Twelve impenetrable particles of unequal masses

Point particles of masses 3, 1, 2, 2, 6, 4, 2, 6, 6, 4, 3 and 3 keep that order in a hard box of length 1. H = −Σ(1/mᵢ)∂ᵢ², and ψ vanishes at every contact, so this is a billiard in a 12-simplex. Bound its ground energy E, in units of π².

Bounds are rounded outwards (lower ones down, upper ones up). Percentages come from the printed bounds.

Equal masses m are free fermions with E = 650/m, and adding mass lowers E, so 325/3 ≤ E ≤ 650.

Let s₀, …, s₁₂ be the gaps. Their product φ is positive, and its local energy Hφ/φ, whose minimum is a lower bound (Barta), is 2/(3s₀s₁) + 2/(s₁s₂) + 1/(s₂s₃) + 1/(s₃s₄) + 1/(3s₄s₅) + 1/(2s₅s₆) + 1/(s₆s₇) + 1/(3s₇s₈) + 1/(3s₈s₉) + 1/(2s₉s₁₀) + 2/(3s₁₀s₁₁) + 2/(3s₁₁s₁₂). Apply AM–GM with the weights (6, 8, 5, 6, 3, 4, 7, 3, 4, 5, 5, 7)/63. The resulting monomial is least at s = (6, 14, 13, 11, 9, 7, 11, 10, 7, 9, 10, 12, 7)/126, so π²E ≥ 8×63³/(6⁶·7²¹·8⁸·9¹⁸·10²⁵·11²²·12¹⁸·13¹³·14²¹·15⁵·16⁴·18¹²·20⁵·21⁷·24⁴)^(1/63), or E ≥ 136.8.

Dropping the kinetic energy of every (k + 1)-th particle turns it into a wall that may stand anywhere. A block between walls costs e/length², and by Hölder the blocks together cost at least (Σ∛e)³. Unequal blocks are triangles and tetrahedra, certified by finite elements. Their e and all cube roots are rounded down.

k | frozen particles | blocks' masses and e | cost
1 | 1, 3, 5, 7, 9, 11 | (1) 1; (2) 1/2; (4) 1/4; (6) 1/6; (4) 1/4; (3) 1/3 | (1 + 0.793 + 0.629 + 0.550 + 0.629 + 0.693)³ ≥ 79.17
1 | 2, 4, 6, 8, 10, 12 | (3) 1/3; (2) 1/2; (6) 1/6; (2) 1/2; (6) 1/6; (3) 1/3 | (0.693 + 0.793 + 0.550 + 0.793 + 0.550 + 0.693)³ ≥ 67.51
2 | 1, 4, 7, 10 | (1, 2) 3.643; (6, 4) 1.031; (6, 6) 5/6; (3, 3) 5/3 | (1.538 + 1.010 + 0.941 + 1.185)³ ≥ 102.1
2 | 2, 5, 8, 11 | (3) 1/3; (2, 2) 5/2; (4, 2) 1.821; (6, 4) 1.031; (3) 1/3 | (0.693 + 1.357 + 1.221 + 1.010 + 0.693)³ ≥ 123.0
2 | 3, 6, 9, 12 | (3, 1) 3.111; (2, 6) 1.555; (2, 6) 1.555; (4, 3) 1.450 | (1.459 + 1.158 + 1.158 + 1.131)³ ≥ 118.0
3 | 1, 5, 9 | (1, 2, 2) 9.163; (4, 2, 6) 3.962; (4, 3, 3) 4.237 | (2.092 + 1.582 + 1.618)³ ≥ 148.2
3 | 2, 6, 10 | (3) 1/3; (2, 2, 6) 5.063; (2, 6, 6) 3.665; (3, 3) 5/3 | (0.693 + 1.717 + 1.541 + 1.185)³ ≥ 135.4
3 | 3, 7, 11 | (3, 1) 3.111; (2, 6, 4) 4.173; (6, 6, 4) 2.713; (3) 1/3 | (1.459 + 1.609 + 1.394 + 0.693)³ ≥ 136.9
3 | 4, 8, 12 | (3, 1, 2) 7.924; (6, 4, 2) 4.058; (6, 4, 3) 3.419 | (1.993 + 1.595 + 1.506)³ ≥ 132.1

Each particle moves in k of its k + 1 rows, so E ≥ 79.17 + 67.51 ≥ 146.6, E ≥ (102.1 + 123.0 + 118.0)/2 ≥ 171.5 and E ≥ (148.2 + 135.4 + 136.9 + 132.1)/3 ≥ 184.2. From above, try Πsᵃ, with a power a for each gap.

gap | adjacent Σ1/m | a | Σ(1/m)/(2a − 1) | mean s
s₀ | 1/3 | 5/4 | 2/9 | 3.5/52 = 0.067
s₁ | 1/3 + 1 = 4/3 | 2 | 4/9 | 5/52 = 0.096
s₂ | 1 + 1/2 = 3/2 | 2 | 1/2 | 5/52 = 0.096
s₃ | 1/2 + 1/2 = 1 | 7/4 | 2/5 | 4.5/52 = 0.087
s₄ | 1/2 + 1/6 = 2/3 | 3/2 | 1/3 | 4/52 = 0.077
s₅ | 1/6 + 1/4 = 5/12 | 5/4 | 5/18 | 3.5/52 = 0.067
s₆ | 1/4 + 1/2 = 3/4 | 3/2 | 3/8 | 4/52 = 0.077
s₇ | 1/2 + 1/6 = 2/3 | 3/2 | 1/3 | 4/52 = 0.077
s₈ | 1/6 + 1/6 = 1/3 | 5/4 | 2/9 | 3.5/52 = 0.067
s₉ | 1/6 + 1/4 = 5/12 | 5/4 | 5/18 | 3.5/52 = 0.067
s₁₀ | 1/4 + 1/3 = 7/12 | 3/2 | 7/24 | 4/52 = 0.077
s₁₁ | 1/3 + 1/3 = 2/3 | 3/2 | 1/3 | 4/52 = 0.077
s₁₂ | 1/3 | 5/4 | 2/9 | 3.5/52 = 0.067

With Σ(2a + 1) = 52 and the fourth column's sum, Dirichlet's integral gives π²E ≤ 51×50×(127/30)/4. A polynomial factor improves on it:

degree | terms | E ≤ | excess over 184.2 | time
0 | 1 | 273.5 | 48% | 9 ms
1 | 13 | 271.0 | 47% | 10 ms
2 | 91 | 251.0 | 36% | 30 ms
3 | 455 | 245.6 | 33% | 1.0 s

So 184.2 ≤ E ≤ 245.6, where the lower bound is that of k = 3. The last trial state has the mean gaps (0.063, 0.100, 0.103, 0.090, 0.079, 0.067, 0.080, 0.077, 0.062, 0.066, 0.074, 0.077, 0.062).